LiH₃⁵⁺ as an irregular cluster: a lower bound from the local energy of a combination of Slater functions

An electron moves around these fixed nuclei, with positions (x, y, z) in bohr:
  1: charge 3 at (0.04, −0.03, 0)
  2: charge 1 at (−0.35, 0.33, −0.2)
  3: charge 1 at (−0.82, 0.19, 0.09)
  4: charge 1 at (0.05, 0.43, 0.11)
E is the ground-state energy. In atomic units, without the constant repulsion between the nuclei, H = −∇²/2 + V, where V is the sum over the nuclei of −(charge)/(distance from the nucleus). Write Δ for ∇².
A variational calculation with many Gaussians gives E ≈ −9.480 (computed). The task is to prove a lower bound without a basis set.

Terms that are alike share a coefficient, and are written as sums:
  Σ is over all the nuclei
  Σ_A is over nucleus 1
  Σ_C is over nucleus 3
  Σ_K is over the pair (1, 4), 0.47 apart
  Σ_L is over the pair (2, 4), 0.52 apart
  Σ_M is over the pair (1, 2), 0.57 apart
  Σ_N is over the pair (2, 3), 0.57 apart
Inside a sum, a is the electron's distance from the first nucleus and b from the second. So |∇a| = 1 and Δa = 2/a, and c = ∇a·∇b is the cosine of the angle between the directions to the two nuclei. Also r² = x² + y² + z².

For a positive function P, which may have cusps but no kink across a surface, the local energy of φ = P is
  W = Hφ/φ = V − ΔP/(2P).
For any state ψ, integration by parts gives ⟨ψ|H − W|ψ⟩ = ∫|∇ψ − ψ∇φ/φ|²/2 ≥ 0, so E ≥ inf W (Barta's inequality). If P is a linear combination of fixed functions, W ≥ a given bound is one linear constraint on the coefficients for each point, so the best bound comes from linear programs, and needs no integrals. Only a few constraints are active. Adding a multiple of f to P changes W at the rate ((V − W)f − Δf/2)/P. The sum of these rates, weighted by the active constraints' Lagrange multipliers, is the rate at which the best bound starts to change, so it gives the coefficient's sign. The exception is an f that outgrows P far away, as a negative coefficient would then make P negative. Limits are for ε → 0⁺. Where W diverges, the constraint is that its leading coefficient is not negative, and the rates are those of that coefficient. The rates use the printed coefficients. Multipliers and optimized values are only computed. The multipliers add up to 1, apart from those where W diverges, and negligible ones are left out. “Proved” means that P > 0 and W ≥ the bound were verified for all configurations by interval arithmetic on boxes, with 1/r as a coordinate far away, and with each pole bounded through its coefficient. Proved bounds are rounded down, and the gaps and their percentages come from the bounds and E as printed.

Far away, W tends to −k²/2 if P falls off as exp(−kr), so the bound can only approach E if k ≤ √(−2E) ≈ 4.35. Start with equal orbitals on all the nuclei, P = Σ(exp(−4a)). At a nucleus, W has a pole with coefficient 4/P minus the charge. For one nucleus of each kind:
  nucleus 1: P ≈ 1.282, coefficient 0.120
  nucleus 2: P ≈ 1.333, coefficient 2.001
  nucleus 3: P ≈ 1.158, coefficient 2.454
  nucleus 4: P ≈ 1.305, coefficient 2.065
No pole is negative, and E ≥ −15.4 is proved, which leaves a gap of 5.9 to the computed E. W is lowest at (−0.02, 0.08, 0), 0.13 from nucleus 1, which is constraint (1).

Each new term comes from a scan of simple ones, with exponents and constants sized from the variational calculation. Every candidate in turn is added, with all the coefficients roughly optimized, and is set aside if that fails or makes them very large. One of the rest is picked by how close its bound comes to the computed E, with a penalty for a long formula. The other candidates shown are sampled afterwards, favouring those that gain, but leaving out any that beat it or nearly tie. Pairs of the candidates shown are tried too, though some may be skipped. A pair is kept only if it looks clearly better than those tried that include the term picked and have no tiny coefficient. The search also tries dropping a term that it added earlier. These tries are reported only when they are adopted.

Round 1. About 160 candidates are tried for a term βf, including these:
  f = Σ_L((a² − b²) exp(−6a)), Δf = Σ_L((−36a + 12b²/a + 36a² − 36b² + 24bc) exp(−6a)).
  f = Σ_K(exp(−3.2a − 0.8b)), Δf = Σ_K((−6.4/a − 1.6/b + 0.64(17 + 8c)) exp(−3.2a − 0.8b)).
  f = Σ_M(exp(−2a − 4b)), Δf = Σ_M((−4/a − 8/b + 20 + 16c) exp(−2a − 4b)).
  f = Σ_M(exp(−3.2a − 0.8b)), Δf = Σ_M((−6.4/a − 1.6/b + 0.64(17 + 8c)) exp(−3.2a − 0.8b)).
  f = Σ_L(exp(−4b)/(1 + a)), Δf = Σ_L((−8/(b(1 + a)) + 16/(1 + a) − 2/(a(1 + a)²) + 8c/(1 + a)² + 2/(1 + a)³) exp(−4b)).
  f = Σ_K((a + b)² exp(−2a − 2b)), Δf = Σ_K((4(a + b)/a − 4(a + b)²/a + 4(a + b)/b − 4(a + b)²/b + 4(1 + c) − 16(1 + c)(a + b) + 8(1 + c)(a + b)²) exp(−2a − 2b)). It outgrows P far away, so β ≥ 0.
With all the coefficients optimized again:
  f | rate at (1) | best β | bound
  Σ_L((a² − b²) exp(−6a)) | 0.18 | 1.6 | −15.1
  Σ_K(exp(−3.2a − 0.8b)) | 4.6 | 5.3 | −12.0
  Σ_M(exp(−2a − 4b)) | 0.79 | 1.0 | −15.0
  Σ_M(exp(−3.2a − 0.8b)) | 4.2 | 5.7 | −11.3
  Σ_L(exp(−4b)/(1 + a)) | −1.7 | −0.76 | −14.6
  Σ_K((a + b)² exp(−2a − 2b)) | −3.1 | no gain (meaning under about 1% of what is left to gain)
Keep Σ_M(exp(−3.2a − 0.8b)), so that P = Σ(exp(−4a)) + β Σ_M(exp(−3.2a − 0.8b)).
With β = 6, E ≥ −11.28 is proved, which leaves a gap of 1.8.
At the optimum, the active constraint is:
  (1) (0.06, 0.22, 0.11), 0.21 from nucleus 4: multiplier 1

Round 2. About 160 candidates are tried for a term γf, including these:
  f = Σ_K(exp(−4a − 2b)), Δf = Σ_K((−8/a − 4/b + 20 + 16c) exp(−4a − 2b)).
  f = Σ_C(a³ exp(−4a)), Δf = Σ_C((12a − 32a² + 16a³) exp(−4a)). It outgrows P far away, so γ ≥ 0.
  f = Σ_K(b² exp(−4a)), Δf = Σ_K((6 − 8b²/a + 16b² − 16bc) exp(−4a)). It outgrows P far away, so γ ≥ 0.
  f = y exp(−6√(0.2 + r²)), Δf = (36r²y/(0.2 + r²) + 6r²y/((0.2 + r²)√(0.2 + r²)) − 30y/√(0.2 + r²)) exp(−6√(0.2 + r²)).
  f = Σ_C(a exp(−6a)), Δf = Σ_C((2/a − 24 + 36a) exp(−6a)).
  f = Σ_M(a² exp(−4b)), Δf = Σ_M((6 − 8a²/b + 16a² − 16ac) exp(−4b)). It outgrows P far away, so γ ≥ 0.
  f = Σ_N((a − b) exp(−4a)), Δf = Σ_N((2/a − 2/b − 16 + 8b/a + 16a − 16b + 8c) exp(−4a)).
With all the coefficients optimized again:
  f | rate at (1) | best γ | bound
  Σ_K(exp(−4a − 2b)) | 1.2 | 0.32 | −11.05
  Σ_C(a³ exp(−4a)) | −0.040 | no gain
  Σ_K(b² exp(−4a)) | −0.60 | no gain
  y exp(−6√(0.2 + r²)) | 0.063 | 11 | −10.81
  Σ_C(a exp(−6a)) | −0.023 | −1.4 | −11.24
  Σ_M(a² exp(−4b)) | −0.16 | no gain
  Σ_N((a − b) exp(−4a)) | 0.14 | 0.92 | −11.14
Keep y exp(−6√(0.2 + r²)), so that P = Σ(exp(−4a)) + β Σ_M(exp(−3.2a − 0.8b)) + γy exp(−6√(0.2 + r²)).
With γ = 10 and β = 7, E ≥ −10.85 is proved, which leaves a gap of 1.4.
At the optimum, the active constraints are:
  (1) (−0.45, 0.25, 0.2), 0.39 from nucleus 3: multiplier 0.82
  (2) (0.02, −0.36, 0.16), 0.37 from nucleus 1: multiplier 0.15
  (3) (0.05, 0.26, 0.1), 0.17 from nucleus 4: multiplier 0.03

Round 3. About 160 candidates are tried for a term δf, including these:
  f = y exp(−6√(0.5 + r²)), Δf = (36r²y/(0.5 + r²) + 6r²y/((0.5 + r²)√(0.5 + r²)) − 30y/√(0.5 + r²)) exp(−6√(0.5 + r²)).
  f = Σ_M((b² − a²) exp(−6b)), Δf = Σ_M((12a²/b − 36b − 36a² + 24ac + 36b²) exp(−6b)).
  f = Σ_N(a exp(−4b)), Δf = Σ_N((2/a − 8a/b + 16a − 8c) exp(−4b)). It outgrows P far away, so δ ≥ 0.
  f = Σ_L((a − b)² exp(−2a − 2b)), Δf = Σ_L((4(a − b)/a − 4(a − b)²/a − 4(a − b)/b − 4(a − b)²/b + 4(1 − c) + 8(1 + c)(a − b)²) exp(−2a − 2b)).
  f = Σ_M(exp(−2a − 2b)/(a + b)), Δf = Σ_M((−4/(a(a + b)) − 4/(b(a + b)) + 8(1 + c)/(a + b) − 2/(a(a + b)²) − 2/(b(a + b)²) + 8(1 + c)/(a + b)² + 4(1 + c)/(a + b)³) exp(−2a − 2b)).
With all the coefficients optimized again:
  f | rates at (1), (2), (3) | weighted sum | best δ | bound
  y exp(−6√(0.5 + r²)) | 0.0064, −0.027, 0.0082 | 0.0014 | no gain
  Σ_M((b² − a²) exp(−6b)) | 0.17, −0.0030, 0.059 | 0.14 | 0.89 | −10.75
  Σ_N(a exp(−4b)) | −0.28, −0.027, −0.050 | −0.24 | no gain
  Σ_L((a − b)² exp(−2a − 2b)) | −0.10, −0.011, 0.11 | −0.080 | −0.39 | −10.79
  Σ_M(exp(−2a − 2b)/(a + b)) | −0.27, −0.32, −0.35 | −0.28 | −0.63 | −10.65
Keep Σ_M(exp(−2a − 2b)/(a + b)), so that P = Σ(exp(−4a)) + β Σ_M(exp(−3.2a − 0.8b)) + γy exp(−6√(0.2 + r²)) + δ Σ_M(exp(−2a − 2b)/(a + b)).
With δ = −0.6, γ = 10 and β = 7.6, E ≥ −10.68 is proved, which leaves a gap of 1.2.

So far, P = Σ(exp(−4a)) + 7.6 Σ_M(exp(−3.2a − 0.8b)) + 10y exp(−6√(0.2 + r²)) − 0.6 Σ_M(exp(−2a − 2b)/(a + b))
gives E ≥ −10.68. The gap is 13% of the binding energy, −E.

The search went further, and tried other values of k. Those steps are left out, as each gained little or was not proved, but they did lead to a better bound. The best one proved is E ≥ −10.54, which leaves a gap of 1.1, and comes from
  P = Σ(exp(−4a)) + 8.3 Σ_M(exp(−3.2a − 0.8b)) + 14y exp(−6√(0.2 + r²)) − 0.64 Σ_M(exp(−2a − 2b)/(a + b)) + 6 Σ_A(a² exp(−6a)).